Bose–Hubbard model on the honeycomb lattice at fixed chemical potential: moment bootstrap

Each site of the infinite honeycomb lattice holds any number of bosons, n = b†b. A site has 3 neighbours.
H = −Σ_⟨ij⟩ (b_i†b_j + h.c.) + 6 Σ n_i(n_i − 1) − 2 Σ n_i.
Bound e, the lowest energy per site over all particle numbers.

Bounds and proved ranges are rounded outwards (lower ends down, upper ends up). Gaps come from the rounded bounds.

For a first lower bound, dropping (b_i − b_j)†(b_i − b_j) ≥ 0 from every bond leaves 6n(n − 1) − 5n on each site. For n = 0, 1, 2, … this convex function starts 0, −5, 2, 21, so e ≥ −5.

Trial states give the upper bounds −2.430 from a mean-field product with ⟨n⟩ = 0.84 and |⟨b⟩| = 0.66; −2.505 from a product of clusters of 4 sites.

The bootstrap works with the moments of a large periodic lattice's ground state, which stays a ground state when averaged over the space group, complex conjugation and the global phase. Let 1 be a neighbour of site 0, and average over the choices. Then
e = −2⟨n⟩ + 6⟨b†²b²⟩ − 3⟨b₀†b₁⟩.
Minimizing this under constraints that the ground state obeys gives a lower bound. For any operators O, the matrix ⟨O†O′⟩ is positive (positivity), and ⟨[H, O]⟩ = 0 (stationarity). As no O can lower the energy, the matrix G(O, O′) = ½⟨O†[H, O′] + O′†[H, O]⟩ is positive too (stability). For example,
G(b, b) = 2⟨n⟩ − 12⟨b†²b²⟩ + 3⟨b₀†b₁⟩
G(b†, b†) = −2 + 22⟨n⟩ + 12⟨b†²b²⟩ − 3⟨b₀†b₁⟩
G(n, n) = 3⟨b₀†b₁⟩
G(b², b²) = −8⟨b†²b²⟩ − 24⟨b†³b³⟩ + 6⟨b₀†²b₀b₁⟩
G(b†b², b†b²) = −10⟨b†²b²⟩ − 34⟨b†³b³⟩ − 12⟨b†⁴b⁴⟩ + 6⟨b₀†²b₀b₁⟩ + 3⟨b₀†³b₀²b₁⟩
G(b†², b†²) = 16 + 176⟨n⟩ + 152⟨b†²b²⟩ + 24⟨b†³b³⟩ − 12⟨b₀†b₁⟩ − 6⟨b₀†²b₀b₁⟩
G(b, b†b²) = −10⟨b†²b²⟩ − 12⟨b†³b³⟩ + 3⟨b₀†²b₀b₁⟩

The first rung is positivity for the operators 1, b₀², b₀³, and b, b† and n on site 0 and its 3 neighbours. Later rungs add stationarity and stability, which grow with the moments in use, and these groups of operators with their adjoints (not counting any that the first rung has):
hops (24 operators): b_i†b_j, n_j on bonds with an end within one step
far (30 operators): b within three steps
two-step (18 operators): b_i†b_k for two-step paths that contain site 0
cubics (104 operators): b_i, n_i b_i, n_i b_j, b_i†b_j² on the hops' bonds
pairs (37 operators): b_i², b_i b_j there
quartics (55 operators): b_i†²b_i², b_i†²b_i b_j, n_i n_j there
integers: ⟨O†(n₀ − m)(n₀ − m − 1)O′⟩ is positive, for m = 0…3 and O of degree 2 or less
Each dual certificate is checked in interval arithmetic. Its residual is controlled by a priori bounds ⟨b†ᵏbᵏ⟩ ≤ 1.5, 0.60, 0.28, 0.16, … for k = 1, 2, …, which follow from G(bᵏ, bᵏ) ≥ 0.

Each row keeps the earlier constraints. Where there was a choice, the first column shows the gap that each candidate would leave, and the best was taken. Gaps to −2.505 are relative to the size of the best trial state's hopping energy, which is 1.35.
gap if added | added | moments | largest matrix | e ≥ | gap | seconds (other candidates excluded)
– | first rung | 7 | 5 | −5.001 | 185% | 0.03
– | stationarity and stability | 11 | 5 | −5.001 | 185% | 0.02
hops 51%, far 185%, two-step 125%, cubics 28%, pairs 185%, quartics 185%, integers 185% | cubics | 141 | 56 | −2.877 | 28% | 0.2
hops 25%, far 27%, two-step 27%, pairs 21%, quartics 24%, integers 18% | integers | 975 | 56 | −2.752 | 18% | 4
hops 17%, far 18%, two-step 18%, pairs 18%, quartics 17% | hops | 1079 | 56 | −2.738 | 17% | 9
far 17%, two-step 17%, pairs 17%*, quartics 16% | quartics | 1221 | 84 | −2.719 | 16% | 6
far 15%, two-step 15%, pairs 16% | two-step | 1450 | 102 | −2.703 | 15% | 8
far 14%, pairs 15% | far | 1560 | 102 | −2.695 | 14% | 7
– | pairs | 1641 | 102 | −2.694 | 14% | 10
The last rung has 117 stationarity equations. Its gap is 31% without stability, 17%* without quartics, 17% without cubics, 16% without hops, 15% without two-step, 15% without integers, 15% without far and still 14% without stationarity or without pairs. An asterisk means that the solver stalled short of the optimum, and the entry is the best that was certified with those constraints or some of them.

Some optimal moments of the first and last rungs follow. They are uncertified, and quantities at an optimum use their unrounded values. Extremizing a moment on the last rung, with the energy held below the best trial state's, proves a range for it. A dash marks a first-rung moment that isn't in e, or a range that wasn't calculated.
moment | first rung | last rung | proved range
⟨n⟩ | 1.00 | 0.88 | 0.74 to 1.01
⟨b†²b²⟩ | 0.000 | 0.097 | 0.049 to 0.127
⟨b₀†b₁⟩ | 1.00 | 0.50 | 0.30 to 0.54
⟨n₀n₁⟩ | – | 0.732 | –
⟨b†³b³⟩ | – | 0.003 | –
At the last optimum, G(b, b†b²)² ≤ G(b, b) G(b†b², b†b²) reads 0.367² ≤ 2.11 × 0.239. The bounds leave open whether the density is exactly 1. Maximizing e under the same constraints, with no trial state, gives e ≤ −2.151. In all, −2.694 ≤ e ≤ −2.505. Fitted to the last rung's moments, the operator A ≈ b₀ + 3.62n₀b₀ − 0.63 Σ_j b_j + 0.011n₀ Σ_j b_j − 0.43 Σ_j n_j b_j has ⟨A†A⟩ = 0.0090 before rounding, against 0.88 for its first term alone, so its square is a nearly tight constraint.

With stationarity, stability, cubics, integers and hops added, at other chemical potentials:
coefficient of Σ n | e ≥ | trial state's e | ⟨n⟩
1 | −0.62 | −0.48 | 0.35 to 0.65
−5 | −5.68 | −5.44 | 0.93 to 1.13
−8 | −9.05 | −8.71 | 1.04 to 1.40